Quantum free energy of a cubic–quartic well at T = 1/3

With ħ and Boltzmann's constant 1, H = p²/2 + V on the whole line, and V = (1/4)x⁴ − (3/2)x³ + (9/4)x². Bound F = −T ln Z, where Z = tr e^(−H/T).

Bounds are rounded outwards (lower ones down, upper ones up), and the gaps between them come from the printed numbers, unless stated otherwise.

Take a Gaussian state centred at 3/2 with variances 7/8 in x and 4/9 in p. By Wick, ⟨x⁴⟩ = 1227/64, ⟨x³⟩ = 117/16 and ⟨x²⟩ = 25/8, so ⟨H⟩ = 2/9 + 1227/256 − 351/32 + 225/32 = 2483/2304. The variances' product is (n + ½)² = 7/18, and that Bose occupation n gives the entropy S = (n + 1)ln(n + 1) − n ln n ≈ 0.3894. Any state has ⟨H⟩ − TS ≥ F (Gibbs–Bogoliubov), so F ≤ 0.9479.

Oscillator states |n⟩ of frequency 3/4 about 3/2 have ⟨H⟩ = (2/3)n² − (11/24)n + 199/192, whose lowest values are 1.036, 1.245, 2.786, 5.661, 9.870. By Peierls's inequality their Boltzmann factors sum to at most Z, so all those with n ≤ 39 together give F ≤ 0.8925.

From below, V = (1/12)x² − (1/4)x − 1/144 + P with P = (1/4)(x² − 3x − 1/6)² ≥ 0. Dropping P lowers every level, and leaves a harmonic well with floor −7/36 at 3/2 and ω² = 1/6. The floor plus T ln(2 sinh(ω/2T)), about −0.19444 + 0.08816, gives F ≥ −0.1063.

Golden–Thompson, tr e^(A+B) ≤ tr e^A e^B, puts F above its classical value: Z ≤ √(T/2π) ∫e^(−V/T). The first factor is 0.23033, and interval arithmetic puts the integral at most 1.4655, so F ≥ 0.3620. Keeping ω²(x − 3/2)²/2 with the kinetic energy, for ω = 1/2, Mehler's kernel gives Z ≤ √(ω/(2π sinh(ω/T))) ∫exp((κ(x − 3/2)² − V)/T) with κ = ω²/2 − Tω tanh(ω/2T) ≈ 0.01914. The first factor is 0.19332, and with κ unrounded the integral is at most 1.65085, so F ≥ 0.3807.

Jensen's inequality for paths about their centroid (Feynman–Hibbs) smears V with variance 1/(12T) = 1/4 into (1/4)x⁴ − (3/2)x³ + (21/8)x² − (9/8)x + 39/64. The same formula then bounds Z from below, with an integral of at least 0.46356, so F ≤ 0.7457. Binding paths to their centroid with frequency ω = 5/3 (Feynman–Kleinert) cuts the variance to v = (T/ω²)(u coth u − 1) ≈ 0.18407, where u = ω/2T, and adds T ln(sinh u/u) − ω²v/2 ≈ 0.0389. The potential is then about 0.25x⁴ − 1.5x³ + 2.526x² − 0.8283x + 0.4785. Unrounded, it gives an integral of at least 0.5268, so F ≤ 0.7031.

Another split, picked for its gap in a larger basis, is V = x² − 3x − 1 + P with P = (1/4)(x² − 3x − 2)². Now keep P, and let Π project on the harmonic well's lowest states. The levels of ΠHΠ bound F from above. Replacing P by the smaller PΠ(ΠPΠ)⁻¹ΠP (Bazley–Fox) bounds it from below, and changes only finitely many harmonic levels, so the rest sum exactly. Gaps are relative to the estimated mean energy above V's minimum, Δ ≈ 0.895.
states | F ≥ | F ≤ | gap/Δ | time
2 | −0.058 | 1.198 | 140% | <0.01 s
4 | 0.654 | 0.722 | 7.6% | <0.01 s
6 | 0.667 | 0.687 | 2.2% | <0.01 s
8 | 0.6727 | 0.6745 | 0.20% | <0.01 s
12 | 0.673024 | 0.673108 | 0.0094% | <0.01 s
16 | 0.6730468 | 0.6730539 | 0.00079% | <0.01 s
24 | 0.6730482 | 0.6730483 | 1.1×10⁻⁵% | <0.01 s
With 8 states the first levels lie in [0.800, 0.803], [1.062, 1.064], [2.26, 2.29], [3.42, 3.44], [4.77, 5.10]. With the first split, 12 states would leave an unrounded gap of 7.5% of Δ.

These are the bounds on F over a range of temperatures, with each simple method's parameters chosen anew.
T | harmonic: F ≥ | classical: F ≥ | Mehler: F ≥ | 24 states | Gaussian: F ≤ | Peierls: F ≤ | Hibbs: F ≤ | Kleinert: F ≤
4/3 | −1.456 | −0.443 | −0.424 | [−0.345, −0.344] | 0.051 | −0.106 | −0.340 | −0.341
2/3 | −0.474 | 0.229 | 0.249 | [0.406, 0.407] | 0.737 | 0.630 | 0.425 | 0.417
1/3 | −0.107 | 0.362 | 0.380 | [0.673, 0.674] | 0.948 | 0.893 | 0.746 | 0.704
1/6 | 0.016 | 0.303 | 0.323 | [0.769, 0.770] | 0.958 | 0.957 | 0.952 | 0.834
1/12 | 0.049 | 0.210 | 0.233 | [0.797, 0.798] | 0.958 | 0.957 | 1.093 | 0.898